An exciton in one subband of a thick well in a magnetic field

The attraction v is the mean of 1/√(r² + z²) over a Gaussian separation z with standard deviation w = 0.1. In excitonic units the relative motion in the continuum plane has H = −½∇² + V, with V = −v + 0.0078125r² for equal masses and zero pseudomomentum in a field B = 0.25. Enclose E, the third level with angular momentum m = 0.

Bounds are rounded outwards (lower ones down, upper ones up), and coefficients so as to lower each tangent and raise the parabola. Gaps and percentages come from the printed numbers.

Near 0, v ≈ 7.979 ln(0.2119/r), and far out v ≈ 1/r − 0.005/r³. Since V ≥ −1/r, the Coulomb level with two nodes, n = 5/2, gives E ≥ −1²/(2·2.5²) = −2/25. V is convex in 1/r, so it lies above its tangent at r = 3.7, 0.3206 − 1.791/r. Hence E ≥ 0.3206 − 1.791²/(2·2.5²) ≥ 0.0639. V is concave in r², so it lies below the parabola −0.2499 + 0.01013r² that touches at r = 6. Its frequency is ω = √0.02026, so E ≤ −0.2499 + 5ω ≤ 0.4618.

Some values, each from the unrounded v:
r | r·v | V | tangent | parabola
0.1 | 0.790 | −7.90 | −17.6 | −0.250
0.5 | 0.982 | −1.96 | −3.26 | −0.247
1 | 0.995 | −0.987 | −1.47 | −0.240
2 | 0.999 | −0.468 | −0.575 | −0.209
4 | 1.00 | −0.125 | −0.127 | −0.0878
5 | 1.00 | −0.00465 | −0.0376 | 0.00335
7 | 1.00 | 0.240 | 0.0647 | 0.246
10 | 1.00 | 0.681 | 0.142 | 0.763
20 | 1.00 | 3.08 | 0.231 | 3.80

Temple's E ≥ ⟨H⟩ − variance/(ρ − ⟨H⟩) needs a floor ρ under all but three levels of m = 0. The tangent at r = 4.7, with n = 7/2, gives 0.5176 − 2.622²/(2·3.5²) ≥ 0.2369, which is below E. Counting nodes in a staircase below V gives ρ = 0.537.

Lehmann's and Ritz's bounds from (1 + αr)exp(−αr), with a geometric sequence of α chosen afresh in each row. The moments (uncertified) are Ritz's, and the variance is that of the mixture with the highest Temple bound. Gaps are relative to the last ⟨v⟩.
functions | first α | ratio | ⟨r⟩ | ⟨v⟩ | variance | lower | upper | gap/⟨v⟩ | seconds, given the α
3 | 0.75 | 1.2 | 5.22 | 0.351 | 0.048 | 0.07 | 0.28 | 0.60 | 0.05
4 | 0.5 | 1.2 | 5.67 | 0.287 | 0.036 | 0.13 | 0.29 | 0.46 | 0.04
5 | 0.9 | 1.2 | 5.14 | 0.340 | 0.019 | 0.197 | 0.263 | 0.19 | 0.05
7 | 1 | 1.2 | 4.99 | 0.348 | 0.012 | 0.230 | 0.259 | 0.083 | 0.09
10 | 0.6 | 1.3 | 4.94 | 0.350 | 0.0086 | 0.246 | 0.258 | 0.034 | 0.1
14 | 0.7 | 1.3 | 4.93 | 0.350 | 6.2e-4 | 0.2543 | 0.2564 | 0.0060 | 0.1
19 | 0.5 | 1.3 | 4.93 | 0.349 | 2.1e-4 | 0.25574 | 0.25624 | 0.0014 | 0.1

So 0.25574 ≤ E ≤ 0.25624. Half of the variance comes from r < 0.50 with three functions, and from r < 8.6 with 19. Relative to ⟨v⟩, the earlier lower bounds fall short of the best upper one by 96.3% (Coulomb) and 55% (tangent).

Varying w:
w | tangent | parabola | lower | upper
0.1 | 0.0639 | 0.4618 | 0.25574 | 0.25624
0.14 | 0.064 | 0.4619 | 0.2622 | 0.2638
0.28 | 0.0646 | 0.4619 | 0.28345 | 0.28390
No close enclosure was found for two more cases.